Li²⁺ in a spherical cavity with a screening cloud: local-energy bounds

In atomic units, H = −½∇² − 3/r + 0.5 − (1/216)r² acts in the 3D continuum region r < 6, with ψ = 0 at r = 6. The terms after the first two are the potential of a uniform cloud of charge −2 that fills the ball. Bound E, the lowest level with ℓ = 3, from both sides. Levels are counted within that sector.

Bounds, including intermediate ones, are rounded outwards (lower ones down, upper ones up). Gaps and shortfalls come from the printed numbers.

The terms 0.5 − (1/216)r² are at least 1/3. Removing the wall at r = 6 lowers every level, to the Coulomb level n = 3 + 1 = 4, so E ≥ −3²/(2·4²) + 1/3 ≥ 0.05208. A share 0.64 of the kinetic energy holds −3/r above its level n = 4, −(9/32)/0.64. The other 0.36 sees the empty cavity, whose lowest level exceeds 0.6782, so E ≥ 0.36·0.6782 − (9/32)/0.64 + 1/3 ≥ 0.1380. The tangent 3/r ≤ (147/32)/r² + 24/49 turns the empty cavity's Bessel order 7/2 into 7/4. That function's first positive zero exceeds 4.816, so E ≥ 4.816²/72 − 24/49 + 1/3 ≥ 0.1656.

Put r = 6x and write the radial function as r³ f(x). On 0 < x < 1,
  Hf = [−x f″ − 8f′ − (36 − 36x + 12x³)f]/(72x).
The boundary condition is f(1) = 0. If f > 0 inside, E lies between the extremes of the local energy e = Hf/f (Barta). For e to stay finite, f needs f′(0) = −(9/2)f(0) (the cusp) and f″(1) = −8f′(1).

For f = a₀ + a₁x + a₂x² + a₃x³ that means 9a₀ + 2a₁ = 0, a₀ + a₁ + a₂ + a₃ = 0 and 4a₁ + 9a₂ + 15a₃ = 0, so f = 4 − 18x + 23x² − 9x³ = (1 − x)(4 − 14x + 9x²). It has a zero between 0 and 1/2, since f(1/2) = −3/8, and gives no bound.

Degree 5 allows:
  f = (1 − x)(24 − 84x + 132x² − 100x³ + 29x⁴) = 24 − 108x + 216x² − 232x³ + 129x⁴ − 29x⁵,
  f′ = −108 + 432x − 696x² + 516x³ − 145x⁴,
  f″ = 432 − 1392x + 1548x² − 580x³,
  72x·Hf = 864x − 4704x² + 10164x³ − 9960x⁴ + 3096x⁵ + 1740x⁶ − 1548x⁷ + 348x⁸,
  e = (72 − 320x + 527x² − 303x³ − 45x⁴ + 100x⁵ − 29x⁶)/(144 − 504x + 792x² − 600x³ + 174x⁴).
Expand both polynomials in x^j(1 − x)^(6 − j):
j | numerator | denominator | ratio
0 | 72 | 144 | 0.500
1 | 112 | 360 | 0.311
2 | 7 | 432 | 0.016
3 | 45 | 408 | 0.110
4 | 88 | 246 | 0.358
5 | 41 | 60 | 0.683
6 | 2 | 6 | 0.333
The denominators are positive, so f has no other zero and e is a weighted mean of the ratios. Rows 2 and 5, rounded outwards, prove 0.016 ≤ E ≤ 0.684. Subdivision sharpens that to 0.221 ≤ E ≤ 0.500, with e least near x = 0.50.

Degree 7 does better:
  f = (1 − x)(32 − 112x + 198x² − 222x³ + 159x⁴ − 66x⁵ + 12x⁶) = 32 − 144x + 310x² − 420x³ + 381x⁴ − 225x⁵ + 78x⁶ − 12x⁷,
  f′ = −144 + 620x − 1260x² + 1524x³ − 1125x⁴ + 468x⁵ − 84x⁶,
  f″ = 620 − 2520x + 4572x² − 4500x³ + 2340x⁴ − 504x⁵,
  72x·Hf = 756x − 3744x² + 9132x³ − 13608x⁴ + 12012x⁵ − 4692x⁶ − 1332x⁷ + 2268x⁸ − 936x⁹ + 144x¹⁰,
  e = (63 − 249x + 512x² − 622x³ + 379x⁴ − 12x⁵ − 123x⁶ + 66x⁷ − 12x⁸)/(192 − 672x + 1188x² − 1332x³ + 954x⁴ − 396x⁵ + 72x⁶).
Expand both polynomials in x^j(1 − x)^(8 − j):
j | numerator | denominator | ratio
0 | 63 | 192 | 0.3281
1 | 255 | 864 | 0.2951
2 | 533 | 1860 | 0.2866
3 | 749 | 2436 | 0.3075
4 | 644 | 2034 | 0.3166
5 | 337 | 1092 | 0.3086
6 | 110 | 372 | 0.2957
7 | 23 | 72 | 0.3194
8 | 2 | 6 | 0.3333
Rows 2 and 8, rounded outwards, prove 0.2865 ≤ E ≤ 0.3334. Subdivision sharpens that to 0.3010 ≤ E ≤ 0.3334, with e least near x = 0.34.

The next level in the sector is Δ ≈ 0.668 higher. Polynomials fitted to flatten e about a numerical solution's energy, checked exactly, give:
degree | lower | upper | gap/Δ | seconds
5 | 0.19 | 0.47 | 0.42 | 0.008
7 | 0.3029 | 0.3115 | 0.013 | 0.01
9 | 0.307077 | 0.307111 | 5.1e-5 | 0.01
11 | 0.3070925 | 0.3070953 | 4.2e-6 | 0.02
14 | 0.3070939343 | 0.3070939366 | 3.4e-9 | 0.03

At E ≈ 0.3071 the eigenfunction's series begins 1 − 4.5x + 9.77x² − 13.8x³ + 14.1x⁴ − 10.8x⁵, and f/32 begins 1 − 4.5x + 9.69x² − 13.1x³ + 11.9x⁴ − 7.03x⁵. The printed f of degree 7 has ⟨r⟩ ≈ 3.778, against 3.770 for the eigenfunction (both uncertified). Its bounds are 0.049 Δ apart, while its mean energy is only 2.3e-5 Δ above E (from unrounded values). The comparison bounds fall short of the best upper bound by 0.38 Δ (free atom), 0.25 Δ (shared kinetic energy) and 0.21 Δ (inverse-square tangent).

The sector's lowest level of H + g/r is concave in g, with slope ⟨1/r⟩. Local-energy bounds put it above 0.33520 at g = 0.1, above 0.27880 at g = −0.1 and below 0.30710 at g = 0. The two chords give 0.2810 ≤ ⟨1/r⟩ ≤ 0.2830.